Replacing the long-range repulsion in an acyclic C₁₂H₁₄ hydrocarbon by a short-range lower bound

The molecule is C₁₂H₁₄, with the SMILES C=CC=CC(=CC=C)C(=C)C=C. Its 12 carbons, numbered in that order, have one π orbital each, and the 11 bonds are 1–2–…–8, 9–10, 11–12, 5–9 and 9–11. The Hamiltonian is H = −Σ tᵢⱼhᵢⱼ + U Σ nᵢ↑nᵢ↓ + Σ Vᵢⱼ(nᵢ − 1)(nⱼ − 1), where hᵢⱼ = Σσ (c†ᵢσ cⱼσ + h.c.) hops along a bond. The hopping tᵢⱼ is 2.2 eV on 2–3, 4–5, 5–9, 6–7 and 9–11, and 2.6 eV on the other bonds, with U = 11.26 eV. The geometry is idealized as flat, with bonds of 1.4 Å and 120° angles; 1–2–3–4, 2–3–4–5, 3–4–5–6, 9–5–6–7, 4–5–9–11, 5–6–7–8 and 5–9–11–12 are trans. The last sum has each pair of atoms once. At r Å apart, Vᵢⱼ is Ohno's form U/√(1 + (Ur/14.4)²) rounded to 0.01 eV, which at the shortest distances gives 7.59 eV at 1.40 Å, 5.25 eV at 2.425 Å and 4.68 eV at 2.80 Å.

E₀ is the lowest energy of this finite Pariser–Parr–Pople model with 12 π electrons. How much of the repulsion can a short-range model keep, while staying below it as an operator?

Bounds are rounded outwards (lower ones down, upper ones up), and the uniform repulsion W is rounded down. Errors come from the printed numbers.

Up to one-body terms the repulsion is ½Σᵢⱼ Vᵢⱼnᵢnⱼ, with Vᵢᵢ = U. Some of its rows are:
atom 1: 11.26, 7.59, 5.25, 3.67, 2.87, 2.31, 2.20, 1.82, 2.77, 3.28, 2.20, 2.02
atom 2: 7.59, 11.26, 7.59, 5.25, 3.67, 2.87, 2.77, 2.20, 3.28, 3.67, 2.51, 2.20
atom 3: 5.25, 7.59, 11.26, 7.59, 5.25, 3.67, 3.28, 2.51, 4.68, 5.25, 3.28, 2.77
atom 4: 3.67, 5.25, 7.59, 11.26, 7.59, 5.25, 4.68, 3.28, 5.25, 4.68, 3.67, 2.87
atom 5: 2.87, 3.67, 5.25, 7.59, 11.26, 7.59, 5.25, 3.67, 7.59, 5.25, 5.25, 3.67
atom 6: 2.31, 2.87, 3.67, 5.25, 7.59, 11.26, 7.59, 5.25, 5.25, 3.67, 4.68, 3.28

Put xᵢ = nᵢ − 1, so that Σxᵢ = 0; all eigenvalues below are on such neutral vectors. If V − W is positive semidefinite on them, dropping ½x·(V − W)x can only lower the energy. This is Onsager's argument, and it leaves the repulsion W and a one-body potential. The simpler model's ground state, tried in the full H, also gives an upper bound. A uniform on-site W can be as large as V's least eigenvalue, 1.767 eV, whose charge pattern is (0.01, 0.02, −0.12, 0.31, −0.58, 0.33, −0.17, 0.04, 0.53, −0.18, −0.29, 0.11). With W = 1.76 eV, the dropped term's mean in H's numerical ground state is spread over V's eigenvectors as follows.

eigenvalue v | ⟨x²⟩ along it | ½(v − 1.76)⟨x²⟩
1.767 | 0.6692 | 0.002
2.332 | 0.6971 | 0.199
2.651 | 0.5913 | 0.263
3.027 | 0.5502 | 0.349
3.920 | 0.5849 | 0.632
4.283 | 0.5387 | 0.680
6.369 | 0.2225 | 0.513
6.802 | 0.1798 | 0.453
10.966 | 0.1342 | 0.618
16.347 | 0.0426 | 0.311
18.139 | 0.0505 | 0.414

A small semidefinite program then chooses, for each of three ranges, a W that is positive semidefinite on neutral vectors and makes that mean nearly least, and V − W ⪰ 0 is checked exactly after rounding. The longest-ranged W is not shown. The table has each entry where some W isn't 0.

atom or pair | V | W on-site | W up to one bond
1 | 11.26 | 4.94 | 7.30
2 | 11.26 | 1.25 | 5.50
3 | 11.26 | 1.95 | 3.03
4 | 11.26 | 2.90 | 4.14
5 | 11.26 | 0.64 | 3.51
6 | 11.26 | 3.41 | 3.60
7 | 11.26 | 0.49 | 3.35
8 | 11.26 | 5.73 | 6.30
9 | 11.26 | 1.28 | 3.85
10 | 11.26 | 3.35 | 4.61
11 | 11.26 | 1.21 | 5.25
12 | 11.26 | 4.49 | 6.81
1–2 | 7.59 | 0 | 3.08
2–3 | 7.59 | 0 | 0.95
3–4 | 7.59 | 0 | 0.85
4–5 | 7.59 | 0 | 1.43
5–6 | 7.59 | 0 | 0.72
5–9 | 7.59 | 0 | 1.10
6–7 | 7.59 | 0 | 0.66
7–8 | 7.59 | 0 | 1.44
9–10 | 7.59 | 0 | 1.13
9–11 | 7.59 | 0 | 1.32
11–12 | 7.59 | 0 | 2.68

Each interacting model's energy is certified by Barta's inequality in Lieb's cone of spin-reflection-positive states, in about 4.1 s. The best determinant found, which breaks spin symmetry with |n↑ − n↓| up to 0.28, gives −23.618 eV, which is 1.945 eV above the last row's upper bound. Errors are measured from that bound, as shares of this correlation energy.

W | largest eigenvalue of V − W | dropped term's mean in H's state | Σ⟨nᵢ↑nᵢ↓⟩ in the simpler model | E₀ ≥ | E₀ ≤ | lower bound's error
none (Hartree) | 18.14 | 8.183 | 3.00 | −35.720 | −23.308 | 522%
uniform on-site | 16.38 | 4.434 | 2.61 | −30.782 | −24.546 | 268%
on-site | 15.63 | 2.750 | 2.39 | −28.792 | −24.915 | 166%
up to one bond | 11.04 | 1.412 | 2.29 | −27.136 | −25.360 | 81%
up to two bonds | 8.04 | 0.830 | 2.21 | −26.451 | −25.498 | 46%
all of V | 0.00 | 0.000 | 2.13 | −25.564 | −25.563 | –

Cutting V off in the fluctuations x, while keeping the one-body potential, isn't safe. Taking U alone or U and the bonds' Vᵢⱼ as W leaves least eigenvalues of −9.49 and −10.87 eV in V − W, and gives energies of about −14.721 and −30.051 eV, the first of which is above E₀.